Lowest energy at 6 flux quanta per cell in a rectangular lattice with plane group pm

A spinless charge in the infinite plane has H = (−i∇ − A)² + V, with

V = −0.1 C₁ + 0.05 C₂ + 0.05 C₃
C₁ = cos y
C₂ = sin y
C₃ = cos x cos y

The coordinates are the phases bᵢ·r of the cell's reciprocal basis, so ∇² = ∂x² + 0.75∂y², with energies in units of ħ²b₁²/2m. Reciprocal vectors G = (h, j) have integer entries, and |G|² = h² + 0.75j². Lengths are in units of 1/b₁. The field B = curl A is uniform, and B times the cell's area is 2π × 6. Bound the bottom E₀ of the spectrum.

Bounds are rounded outwards (lower ones down, upper ones up) unless marked ≈, and the factors exp(−X/2) and √(1 − exp(−X)) below are rounded up. Percentages come from the printed numbers.

The cell's area is 4π²/√0.75, so B ≈ 0.82699334, and without V the Landau levels are (2n + 1)B. Term by term V ≥ −(0.1×1 + 0.05×1 + 0.05×1) = −0.2, and subdividing the cell proves V ≥ v = −0.159. Hence E₀ ≥ B + v ≥ 0.6679. By the diamagnetic inequality, E₀ is also at least its value with no field, which plane waves put above −0.0087. To mix the two, let K = (−i∇ − A)² ≥ B and write H = 0.9K + (0.1K + V). The bracket is at least the bottom of −0.1∇² + V, which plane waves put above −0.0583. So E₀ ≥ 0.9B − 0.0583 ≥ 0.6859, better than either.

Let P project on the lowest Landau level. It turns a wave exp(iG·r) into exp(−X/2) times a unitary, with X = |G|²/2B. These are the waves of V and V²:

wave | G² | sum of coefficients' sizes ≤ | X | exp(−X/2) ≤
C₁ | 0.75 | 1 | 0.4534 | 0.798
C₂ | 0.75 | 1 | 0.4534 | 0.798
C₃ | 1.75 | 1 | 1.05805 | 0.590
C₄ = cos x | 1 | 1 | 0.6046 | 0.740
C₅ = cos 2y | 3 | 1 | 1.814 | 0.404
C₆ = sin 2y | 3 | 1 | 1.814 | 0.404
C₇ = cos 2x | 4 | 1 | 2.42 | 0.299
C₈ = cos x cos 2y | 4 | 1 | 2.42 | 0.299
C₉ = cos x sin 2y | 4 | 1 | 2.42 | 0.299
C₁₀ = cos 2x cos 2y | 7 | 1 | 4.23 | 0.121

So ‖PVP‖ ≤ 0.1×0.798 + 0.05×0.798 + 0.05×0.59 = 0.1492. Each wave leaks out of the level with amplitude √(1 − exp(−X)), so the squared coupling to higher levels is at most (0.1×0.604 + 0.05×0.604 + 0.05×0.809)² ≤ 0.0172. It's also at most ‖PV²P‖, and
V² = 0.006875 − 0.005 C₄ + 0.004375 C₅ − 0.005 C₆ + 0.000625 C₇ − 0.005 C₈ + 0.0025 C₉ + 0.000625 C₁₀
makes that at most 0.006875 + 0.005×0.74 + 0.004375×0.404 + 0.005×0.404 + 0.000625×0.299 + 0.005×0.299 + 0.0025×0.299 + 0.000625×0.121 ≤ 0.0169. The two blocks of H are at least B − 0.1492 ≥ 0.67779 and 3B + v ≥ 2.32198. The 2×2 matrix with that diagonal and squared coupling 0.0169 gives E₀ ≥ 0.6675, which is no improvement. From above, the level's Gaussian state damps each wave by exp(−X). Centred at (1, 11/6)π, where C₁ ≈ 0.866, C₂ ≈ −0.500 and C₃ ≈ −0.866, it gives E₀ ≤ 0.7411.

The unitaries for (1, 0) and (0, 1) commute up to exp(±2πi × 1/6), so they reduce to 6×6 clock and shift matrices, times phases exp(iθ₁) and exp(iθ₂). Now let P keep N levels. At each θ, Ritz's method gives an upper bound. Any E < (2N + 1)B + v is a lower one if no eigenvalue falls below it on subtracting [PV²P − (PVP)²]/[(2N + 1)B + v − E] (Schur). The best state's energy is stationary in θ, so a grid of half-spacing δ misses it by at most ½Σ|V(G)|(|h| + |j|)²δ² ≈ 0.156δ², an allowance that the lower bounds include.

N | (2N + 1)B + v | E₀ ≥ | E₀ ≤ | width/(B − E₀) | allowance for θ | time
1 | 2.32 | 0.7308 | 0.7323 | 1.6% | 1.5×10⁻⁵ | 0.1 s
2 | 3.98 | 0.73120 | 0.73151 | 0.32% | 1.5×10⁻⁵ | 0.2 s
4 | 7.28 | 0.731226 | 0.731245 | 0.020% | 1.5×10⁻⁵ | 0.2 s

So 0.731226 ≤ E₀ ≤ 0.731245, and the lattice lowers the energy by between 0.095748 and 0.095768. The lowest level's upper bound alone finds 99% of the proved 0.095748. At other fields:

flux quanta | B | E₀ | B − E₀
0 | 0 | [−0.0087, −0.0086] | [0.0086, 0.0087]
3 | 0.413497 | [0.3399, 0.3401] | [0.0733, 0.0736]
6 | 0.82699334 | [0.731226, 0.731245] | [0.095748, 0.095768]
12 | 1.65399 | [1.5343, 1.5347] | [0.1192, 0.1197]